Rydberg blockade on a 48-site patch of the honeycomb lattice, at detuning Δ = 1.5

48 atoms sit on a triangular grid of spacing 1 (dots are empty):
   .   .   .   1   2   .   .   .
 .   .   .   3   .   4   .   .   .
   .   5   .   6   7   .   8   .
 .   .   9  10   .  11  12   .   .
  13  14   .  15  16   .  17  18
19   .  20  21   .  22  23   .  24
  25  26   .  27  28   .  29  30
 .   .  31  32   .  33  34   .   .
  35  36   .  37  38   .  39  40
 .   .  41  42   .  43  44   .   .
  45  46   .   .   .   .  47  48
A radius of 2.3 blockades 214 pairs. No such pair may be doubly excited. In units of half the Rabi frequency, H = −Σ σˣᵢ − Δk on the allowed configurations, where k counts excited atoms and Δ = 1.5. Bound the lowest energy E₀.

Bounds, including those on Hψ/ψ, ⟨k⟩ and the cliques' levels, are rounded outwards (lower ones down, upper ones up). Widths come from the printed bounds.

Keeping the blockade only inside the cliques {1,2}, {3,5,6,9,10}, {4,7,8,11,12}, {13,14,19,20,25,26}, {15,16,21,22,27,28}, {17,18,23,24,29,30}, {31,32,36,37,41,42}, {33,34,38,39,43,44}, {35,45,46}, {40,47,48} enlarges the space, which can only lower the energy. Each clique is then a superatom whose drive grows as √size, with lowest level −(1.5 + √(2.25 + 4×6))/2 > −3.312, −(1.5 + √(2.25 + 4×5))/2 > −3.109, −(1.5 + √(2.25 + 4×3))/2 > −2.638 and −(1.5 + √(2.25 + 4×2))/2 > −2.351, so E₀ ≥ −5×3.312 − 2×3.109 − 2×2.638 − 2.351 = −30.405. Keeping it inside the larger parts {1…24} and {25…48}, with 1748 and 1853 states, certified diagonalization gives E₀ ≥ −14.018 − 14.027 = −28.045.

Off-diagonal elements are ≤ 0, so E₀ ≥ min Hψ/ψ for any ψ > 0 (Barta). The N(k) configurations with k excitations leave at most F(k) atoms free to be excited. Take ψ = 0.64ᵏ. Then Hψ/ψ (last column) is lowest for an excited set that leaves the most free:
k | N | such a set | F | −k/0.64 − 1.5k − 0.64F ≥
0 | 1 | {} | 48 | −30.72
1 | 48 | {45} | 43 | −30.59
2 | 914 | {45,48} | 38 | −30.45
3 | 8962 | {1,5,19} | 33 | −30.31
4 | 49,204 | {1,5,8,19} | 28 | −30.17
5 | 154,526 | {1,5,8,19,24} | 24 | −30.68
6 | 273,351 | {1,5,8,19,24,45} | 19 | −30.54
7 | 260,366 | {1,5,8,19,24,45,48} | 14 | −30.4
8 | 123,746 | {1,5,8,15,19,24,31,45} | 9 | −30.26
9 | 25,584 | {1,5,8,15,19,24,31,45,48} | 4 | −30.13
10 | 1688 | {1,5,8,15,19,23,31,38,40,45} | 0 | −30.63
So this ψ gives E₀ ≥ −30.72. From above, ψ = 0.65ᵏ weights the rows by N×0.4225ᵏ ≈ 1, 20.3, 163, 676, 1568, 2080, 1555, 626, 126, 11.0, 0.306. The unrounded weights give ⟨k⟩ ≥ 4.960, so E₀ ≤ −(1.5 + 2/0.65)⟨k⟩ ≤ −22.70.

Now let ψ be any function of k. Barta gives E₀ ≥ −30.42 if every ratio r(k) = ψ(k+1)/ψ(k) has F(k)r(k) ≤ 30.42 − 1.5k − k/r(k−1). Rounding each down:
  r(0) = 30.42/48 → 0.6337
  r(1) = (30.42 − 1.5 − 1/0.6337)/43 → 0.6358
  r(2) = (30.42 − 3 − 2/0.6358)/38 → 0.6387
  r(3) = (30.42 − 4.5 − 3/0.6387)/33 → 0.6431
  r(4) = (30.42 − 6 − 4/0.6431)/28 → 0.65
  r(5) = (30.42 − 7.5 − 5/0.65)/24 → 0.6344
  r(6) = (30.42 − 9 − 6/0.6344)/19 → 0.6295
  r(7) = (30.42 − 10.5 − 7/0.6295)/14 → 0.6285
  r(8) = (30.42 − 12 − 8/0.6285)/9 → 0.6323
  r(9) = (30.42 − 13.5 − 9/0.6323)/4 → 0.6715
and finally 30.42 − 15 − 10/0.6715 ≈ 0.53 ≥ 0. This is a tridiagonal eigenproblem with squared off-diagonals (k+1)F(k) = 48, 86, 114, 132, 140, 144, 133, 112, 81, 40. Rayleigh's upper bound replaces F(k) by its mean (k+1)N(k+1)/N(k), giving 48, 76.2, 88.2, 87.8, 78.5, 63.7, 46.7, 30.4, 16.7, 6.60.

Barta's and Rayleigh's bounds, each optimized separately, with parameters counted after symmetry and widths relative to the 7.82 that driving provably gains below −15:
  ψ(k), from the two tridiagonal eigenvalues (10 parameters): [−30.42, −22.82], 97.2%
The larger parts do better from below, and narrow that to [−28.045, −22.82], 67%.

Elsewhere ψ(k) gives [−9.61, −8.49] at Δ = −4, [−21.74, −16.65] at Δ = 0, [−33.79, −25.60] at Δ = 2 and [−202.01, −200.33] at Δ = 20. For large Δ the ends approach −10Δ − 40/Δ and −10Δ − 6.60/Δ.